Three-spin clusters in a Heisenberg magnet on a graph of seven sites and ten bonds

Site i has spin sᵢ and spin vector Sᵢ (ħ = 1). Enclose the lowest eigenvalue E₀ of
  (a) H = 4S₁·S₂ + 2S₁·S₃ + 2S₂·S₃ + 2S₃·S₄ + 4S₃·S₅ + 4S₃·S₆ + 3S₄·S₇ + 4S₅·S₆ + 4S₅·S₇ + 4S₆·S₇, with all spins 1/2
  (b) H = S₁·S₂ + S₁·S₃ + S₂·S₃ + S₃·S₄ + S₃·S₅ + S₃·S₆ + S₄·S₇ + S₅·S₆ + S₅·S₇ + S₆·S₇, with all spins 1/2
  (c) H = 3S₁·S₂ + 3S₁·S₃ + 3S₂·S₃ + 3S₃·S₄ + 2S₃·S₅ + 2S₃·S₆ + 3S₄·S₇ + 3S₅·S₆ + 2S₅·S₇ + 2S₆·S₇, with all spins 1/2

(a) Giving each term its own lowest eigenvalue, E₀ ≥ −99/4. On the doublets of three spins ½, the swaps 2Sᵢ·Sⱼ + ½ act as reflections in mirrors 60° apart. So a cluster with couplings u, v, w has the levels −(u + v + w)/4 ± R/2, with R² = u² + v² + w² − uv − uw − vw, and a quartet at (u + v + w)/4. Split H into these parts:
  2S₁·S₂ ≥ −3/2
  2S₁·S₂ + 2S₁·S₃ + 2S₂·S₃ has R² = 4 + 4 + 4 − 4 − 4 − 4 = 0, minimum −3/2
  S₃·S₄ + S₃·S₅ has R² = 1 + 1 − 1 = 1, minimum −1
  S₃·S₄ + S₃·S₆ has R² = 1, minimum −1
  3S₃·S₅ + 3S₃·S₆ + 3S₅·S₆ has R² = 9 + 9 + 9 − 9 − 9 − 9 = 0, minimum −9/4
  (3/2)S₄·S₇ + (3/2)S₅·S₇ has R² = 9/4 + 9/4 − 9/4 = 9/4, minimum −3/2
  (3/2)S₄·S₇ + (3/2)S₆·S₇ has R² = 9/4, minimum −3/2
  S₅·S₆ + (5/2)S₅·S₇ + (5/2)S₆·S₇ has R² = 1 + 25/4 + 25/4 − 5/2 − 5/2 − 25/4 = 9/4, minimum −9/4
The shared terms add up: 2 + 2 = 4 for S₁·S₂; 1 + 1 = 2 for S₃·S₄; 1 + 3 = 4 for S₃·S₅, S₃·S₆; 3 + 1 = 4 for S₅·S₆; 3/2 + 3/2 = 3 for S₄·S₇; 3/2 + 5/2 = 4 for S₅·S₇, S₆·S₇. So E₀ ≥ −25/2 = −12.5.

For an upper bound, take 2a + 3b + 2c, where a = (1,2)(3,5)(4,7), b = (1,2)(3,6)(5,7), c = (1,2)(3,4)(6,7) are products of singlets (↑↓ − ↓↑)/√2, with the free spin up. Between two of them, Sᵢ·Sⱼ is −3/4 or 3/4 times the overlap if their bonds link i to j in an odd or even number of steps, and otherwise 0. So
  ⟨a|H|a⟩ = (3/4)(−4 − 4 − 3) = −33/4
  ⟨a|b⟩ = 1/4, ⟨a|H|b⟩ = (3/16)(−4 − 2 − 4 − 4 − 3 + 4 − 4 − 4) = −63/16
  ⟨a|c⟩ = 1/4, ⟨a|H|c⟩ = (3/16)(−4 − 2 − 4 − 4 − 3 + 4 − 4 − 4) = −63/16
  ⟨b|H|b⟩ = (3/4)(−4 − 4 − 4) = −9
  ⟨b|c⟩ = 1/4, ⟨b|H|c⟩ = (3/16)(−4 − 2 − 4 − 4 − 3 + 4 − 4 − 4) = −63/16
  ⟨c|H|c⟩ = (3/4)(−4 − 2 − 4) = −15/2
and ⟨H⟩ = [4·(−33/4) + 12·(−63/16) + 8·(−63/16) + 9·(−9) + 12·(−63/16) + 4·(−15/2)]/[4 + 12·(1/4) + 8·(1/4) + 9 + 12·(1/4) + 4] = −54/5 = −10.8.

Hence −12.5 ≤ E₀ ≤ −10.8, a gap of 16% of the trial energy's depth below the spectrum's mean (at 0). Numerically (uncertified) E₀ ≈ −10.8808, so the lower bound has 95% of the slack.

(b) Term by term, E₀ ≥ −15/2. Split H into these parts:
  S₁·S₂ + S₁·S₃ + S₂·S₃ has R² = 1 + 1 + 1 − 1 − 1 − 1 = 0, minimum −3/4
  (1/2)S₃·S₄ + (1/2)S₃·S₅ has R² = 1/4 + 1/4 − 1/4 = 1/4, minimum −1/2
  (1/2)S₃·S₄ + (1/2)S₃·S₆ has R² = 1/4, minimum −1/2
  (1/2)S₃·S₅ + (1/2)S₃·S₆ + (1/2)S₅·S₆ has R² = 1/4 + 1/4 + 1/4 − 1/4 − 1/4 − 1/4 = 0, minimum −3/8
  (1/2)S₄·S₇ + (1/2)S₅·S₇ has R² = 1/4, minimum −1/2
  (1/2)S₄·S₇ + (1/2)S₆·S₇ has R² = 1/4, minimum −1/2
  (1/2)S₅·S₆ + (1/2)S₅·S₇ + (1/2)S₆·S₇ has R² = 0, minimum −3/8
Here 1/2 + 1/2 = 1 for S₃·S₄, S₃·S₅, S₃·S₆, S₅·S₆, S₄·S₇, S₅·S₇, S₆·S₇. So E₀ ≥ −7/2 = −3.5.

For an upper bound, take the state with
  S₄ + S₅ + S₆ (spin 3/2) and S₃ + S₇ (spin 1) coupled to spin 1/2 up, with scalar product −5/2 and ⟨S₃ᶻ⟩ = ⟨S₇ᶻ⟩ = −1/6, ⟨S₄ᶻ⟩ = ⟨S₅ᶻ⟩ = ⟨S₆ᶻ⟩ = 5/18
  the singlet S₁·S₂ = −3/4
In a group of sites at its largest spin p, Sᵢ acts as sᵢ/p times the group's spin, and an inner bond gives sᵢsⱼ. The moments follow from a rule: if spins p and q are coupled to total spin S with Sᶻ = S, the first has the mean z component [S(S+1) + p(p+1) − q(q+1)]/(2S + 2). A bond between separate factors of the state gives ⟨Sᵢᶻ⟩⟨Sⱼᶻ⟩. This gives ⟨H⟩ = −3/4 − 5/12 − 5/12 − 5/12 − 5/12 + 1/4 − 5/12 − 5/12 = −3.

Hence −3.5 ≤ E₀ ≤ −3, a gap of 17% of the trial energy's depth below the spectrum's mean (at 0). Numerically E₀ ≈ −3.0000, so the lower bound has all of the slack.

(c) Term by term, E₀ ≥ −39/2. Split H into these parts:
  3S₁·S₂ + 3S₁·S₃ + 3S₂·S₃ has R² = 9 + 9 + 9 − 9 − 9 − 9 = 0, minimum −9/4
  (1/2)S₃·S₄ + (1/2)S₃·S₅ has R² = 1/4, minimum −1/2
  (1/2)S₃·S₄ + (1/2)S₃·S₆ has R² = 1/4, minimum −1/2
  2S₃·S₄ + 2S₄·S₇ has R² = 4 + 4 − 4 = 4, minimum −2
  (3/2)S₃·S₅ + (3/2)S₃·S₆ + (3/2)S₅·S₆ has R² = 9/4 + 9/4 + 9/4 − 9/4 − 9/4 − 9/4 = 0, minimum −9/8
  (1/2)S₄·S₇ + (1/2)S₅·S₇ has R² = 1/4, minimum −1/2
  (1/2)S₄·S₇ + (1/2)S₆·S₇ has R² = 1/4, minimum −1/2
  (3/2)S₅·S₆ + (3/2)S₅·S₇ + (3/2)S₆·S₇ has R² = 0, minimum −9/8
Here 1/2 + 1/2 + 2 = 3 for S₃·S₄; 1/2 + 3/2 = 2 for S₃·S₅, S₃·S₆, S₅·S₇, S₆·S₇; 2 + 1/2 + 1/2 = 3 for S₄·S₇; 3/2 + 3/2 = 3 for S₅·S₆. So E₀ ≥ −17/2 = −8.5.

For an upper bound, take the state with
  S₃ + S₇ (spin 1) and S₄ coupled to spin 1/2 up, with scalar product −1 and ⟨S₃ᶻ⟩ = ⟨S₇ᶻ⟩ = 1/3, ⟨S₄ᶻ⟩ = −1/6
  the singlets S₁·S₂ = S₅·S₆ = −3/4
This gives ⟨H⟩ = 3·(−3/4) + 3·(−1/2) + 3·(−1/2) + 3·(−3/4) = −15/2 = −7.5.

Hence −8.5 ≤ E₀ ≤ −7.5, a gap of 13% of the trial energy's depth below the spectrum's mean (at 0). Numerically E₀ ≈ −7.5000, so the lower bound has all of the slack.